Metropolis dynamics of an Ising chain with second-neighbour coupling

Each site of an infinite chain has a spin + or −. A configuration's weight has a factor 3/2 for each pair of equal neighbours and 2/3 for each equal pair at distance 2. Each site flips at the rate min(1, new weight/old weight). Bound the generator's gap Δ in equilibrium.

All bounds are rounded outwards (lower ones down, upper ones up), and the certificate's g − Σa is rounded down. The percentage width comes from the printed bounds, as does the percentage after “at least”, which is rounded down.

Minus the generator is H = Σhᵢ, where hᵢ flips site i (the dot), and is a projector times the sum g of its two rates:
context | + → − | − → + | g
++·++ ++·−− +−·+− −+·−+ −−·++ −−·−− | 1 | 1 | 2
++·+− −+·++ −+·−− −−·+− | 4/9 | 1 | 13/9
++·−+ +−·++ +−·−− −−·−+ | 1 | 4/9 | 13/9
+−·−+ | 1 | 16/81 | 97/81
−+·+− | 16/81 | 1 | 97/81

Path coupling gives Δ ≥ κ if a one-site difference between two copies always heals faster, by κ, than it spreads. It spreads to a neighbour at the difference of that neighbour's two flip rates. The worst contexts, one for each net rate:
context | healing rate | spreading rates at offsets −2,−1,1,2 | net
++++·++−− | 2 | 5/9, 0, 5/9, 5/9 | 1/3
++++·−−++ | 2 | 5/9, 5/9, 20/81, 5/9 | 7/81
++++·−+++ | 13/9 | 5/9, 5/9, 5/9, 0 | −2/9
++−−·+−−+ | 13/9 | 5/9, 20/81, 5/9, 5/9 | −38/81
++++·−++− | 13/9 | 5/9, 5/9, 5/9, 5/9 | −7/9
So it fails.

On 2 free sites (in parentheses) between fixed ones, the nonzero blocks of H are
++(++,+−,−+,−−)++ (and 3 more with this spectrum): [[18,−9,−9,0], [−9,18,0,−9], [−9,0,18,−9], [0,−4,−4,8]]/9, characteristic polynomial x(x − 2)(9x² − 44x + 42), eigenvalues 0, (22 − √106)/9, 2, (22 + √106)/9
++(++,+−,−+,−−)+− (and 5 more with this spectrum): [[13,−4,−9,0], [−9,18,0,−9], [−9,0,18,−9], [0,−4,−9,13]]/9, eigenvalues 0, 13/9, 2, 31/9
++(++,+−,−+,−−)−+ (and 3 more with this spectrum): [[117,−81,−36,0], [−36,117,0,−81], [−81,0,162,−81], [0,−81,−16,97]]/81, characteristic polynomial x(6561x³ − 39933x² + 76320x − 45796), eigenvalues 0, 1.25, 1.91, 2.93
+−(++,+−,−+,−−)+− (and 1 more with this spectrum): [[97,−16,−81,0], [−81,162,0,−81], [−36,0,72,−36], [0,−16,−81,97]]/81, characteristic polynomial x(81x − 97)(729x² − 2979x + 2882), eigenvalues 0, 97/81, 1.57, 2.51

On 3 free sites, the slowest blocks of H are
++(+++,++−,+−+,+−−,−++,−+−,−−+,−−−)++ (and 5 more with this spectrum): [[243,−81,−81,0,−81,0,0,0], [−81,198,0,−81,0,−36,0,0], [−81,0,243,−81,0,0,−81,0], [0,−36,−36,153,0,0,0,−81], [−81,0,0,0,198,−36,−81,0], [0,−81,0,0,−81,243,0,−81], [0,0,−36,0,−36,0,153,−81], [0,0,0,−81,0,−16,−81,178]]/81, characteristic polynomial x(9x − 13)(9x − 26)(9x − 31)(729x⁴ − 8811x³ + 37082x² − 63784x + 37414), eigenvalues 0, 1.28, 13/9, 2.27, 26/9, …
+−(+++,++−,+−+,+−−,−++,−+−,−−+,−−−)+− (and 1 more with this spectrum): [[153,−36,−36,0,−81,0,0,0], [−81,243,0,−81,0,−81,0,0], [−81,0,243,−81,0,0,−81,0], [0,−81,−81,243,0,0,0,−81], [−36,0,0,0,133,−16,−81,0], [0,−81,0,0,−81,243,0,−81], [0,0,−16,0,−81,0,133,−36], [0,0,0,−36,0,−36,−81,153]]/81, characteristic polynomial x(729x³ − 5490x² + 12638x − 8493)(729x⁴ − 8406x³ + 33662x² − 55639x + 32014), eigenvalues 0, 1.19, 1.35, 2.13, 2.66, …

A short certificate, checked exactly, is M = 0.5{h₁,h₂} + 0.5{h₂,h₃} + {h₁,h₃} + ΣᵢΣ_P aᵢ(P) g(P) Pᵢ ≥ 0, where h = Σg(P) P, with one projector P for each context:
context | g | a₁, a₂, a₃ | g − Σa
++·++, −−·−− | 2 | 0.48, 0.1, 0.49 | 0.93
++·+− | 13/9 | 0.15, −0.05, 0.41 | 0.934
++·−+, +−·++, −+·−−, −−·+− | 13/9 | 0.2, 0.1, 0.21 | 0.934
++·−−, −−·++ | 2 | 0.47, 0.13, 0.47 | 0.93
+−·+− | 2 | 0.41, 0.25, 0.41 | 0.93
+−·−+ | 97/81 | 0.15, −0.05, 0.16 | 0.937
+−·−− | 13/9 | 0.4, −0.04, 0.15 | 0.934
−+·++ | 13/9 | 0.4, −0.05, 0.16 | 0.934
−+·+− | 97/81 | 0.2, −0.05, 0.11 | 0.937
−+·−+ | 2 | 0.4, 0.25, 0.42 | 0.93
−−·−+ | 13/9 | 0.2, −0.04, 0.35 | 0.934
The anticommutators have total weight 1 at each distance up to 2, as in H², and farther terms commute and have products ≥ 0. So the translates of M add up to at most H² − 0.93H, and Δ ≥ 0.93.

The transfer matrix on ++, +−, −+, −− is [[6,6,0,0], [0,0,4,9], [9,4,0,0], [0,0,6,6]]/6. From (6x² − 2x + 5)(6x² − 10x − 5) = 0 its top eigenvalue is (5 + √55)/6, with left vector (1, 0.7129, 0.7129, 1) and right (1, 1.069, 1.069, 1). Unrounded, these give P(+++) = 0.1371, P(++−) = 0.1466, P(+−+) = 0.0697, P(+−−) = 0.1466, P(−++) = 0.1466, P(−+−) = 0.0697, P(−−+) = 0.1466, P(−−−) = 0.1371.

Upper bounds. A test function Σₓe^(ikx)uₓ gives Δ ≤ f/S, its Dirichlet form over its variance, per site. Below, [w] is 1 where the string w occurs and 0 elsewhere. For u = spin at k = π/2, f sums probability × rate × |change|² over one direction of each move that contributes: +(−→+)+ 0.0697 × 1 × 4; ++(−→+)−+ 0.0514 × 4/9 × 4; ++(−→+)−− 0.0480 × 1 × 4; −+(−→+)− 0.0472 × 1 × 4; +−(−→+)++ 0.0514 × 4/9 × 4; +−(−→+)+− 0.0244 × 1 × 4; +−(−→+)−+ 0.0366 × 16/81 × 4; +−(−→+)−− 0.0342 × 4/9 × 4; −−(−→+)+ 0.0708 × 1 × 4; −−(−→+)−+ 0.0342 × 4/9 × 4; −−(−→+)−− 0.0320 × 1 × 4. S is the Fourier sum of the covariances at all distances, and both come from unrounded values. The best few distinct bounds from each length of string, with k the best multiple of π/2 or π/3 for each u:
u | mean | covariance at distance 0, 1, … | k | S | f | Δ ≤
spin | 0 | 1.00, 0.135, −0.173 | π/2 | 1.40 | 1.50 | 1.08
[++] | 0.284 | 0.203, 0.0566, −0.0142 | π/3 | 0.310 | 0.445 | 1.44
[+−] | 0.216 | 0.170, −0.0468, −0.0243 | π/2 | 0.2319 | 0.3755 | 1.62
[+++] | 0.137 | 0.118, 0.0475, 0.0132 | π/3 | 0.165 | 0.368 | 2.24
[++−] | 0.147 | 0.125, −0.0215, −0.0215 | π/2 | 0.178 | 0.336 | 1.89
[++−−] | 0.0994 | 0.0895, −0.00988, −0.00988, −0.00988 | π/3 | 0.1082 | 0.2106 | 1.95
Optimizing u on 3, 4, 5, 7, 9 sites (4, 8, 16, 64, 256 parameters, 0.5 s) gives Δ ≤ 0.9973, 0.9955, 0.9905, 0.9903, 0.9903 at k = 5π/12.

Lower bounds. Let εₘ be the least nonzero level of m consecutive terms with the worst fixed boundary. Terms more than 2 apart commute, so their products are ≥ 0, and ‖h‖ ≤ 2. Squaring the block and adding its translates, as Knabe did, then gives Δ ≥ (mεₘ − 2² × 2)/(m − 2). Gosset and Mozgunov's weights j(m + 1 − j) on the terms give (225/196)(ε₈ − 16/15) at m = 8. More flexibly, a semidefinite program makes Σᵢⱼhᵢhⱼ/(m − |i − j|) − γΣhᵢ/m + Y⊗1 − 1⊗Y ≥ 0 on the block, where Y acts on the excited states of m − 1 terms, within each class of strings that they connect. Over all translates Y cancels and only distant products are missing, so H² ≥ γH and Δ ≥ γ.
m | largest matrix | εₘ ≥ | that boundary | Knabe | Gosset–Mozgunov | unknowns in Y | γ | seconds
3 | 8 | 1.189 | +−…+− | none | none | 96 | 0.953 | 0.07
4 | 16 | 1.145 | +−…−+ | none | none | 448 | 0.977 | 0.1
5 | 32 | 1.158 | +−…−+ | none | none | 1920 | 0.9881 | 2
6 | 64 | 1.100 | +−…+− | none | none | – | not run | 0.04
7 | 128 | 1.095 | +−…+− | none | none | – | not run | 0.1
8 | 256 | 1.072 | +−…+− | 0.096 | 3/490 | – | not run | 0.6

What mattered at m = 5. Each version of that inequality is limited by a worst block state (uncertified), whose products at distance 0, 1, … add up to about the best γ, in units of its energy. With Y = 0 it has 24.6, 0.9, 49.0, 0.9, 24.6% of its energy on successive terms (averaged over degenerate states), whereas Y forces equal shares.
version | % of its energy in the leading contexts | products by distance | γ
Y = 0 | ++·−+: 9, +−·++: 9, −+·−−: 9, −−·+−: 9, the rest: 63 (100% in all before rounding) | 1.582, −0.047, −0.638, 0.003, 0.003 | 0.902
no products beyond distance 2 | ++·−−: 12, −−·++: 12, ++·++: 8, −−·−−: 8, the rest: 60 | 1.700, −0.165, −0.567 | 0.967
full | ++·−−: 12, −−·++: 12, ++·++: 8, −−·−−: 8, the rest: 60 | 1.716, −0.169, −0.570, 0.007, 0.005 | 0.9881

So 0.9881 ≤ Δ ≤ 0.9903, a width of 0.22% of the upper bound. The level ε₈ exceeds Δ by at least 8.2%.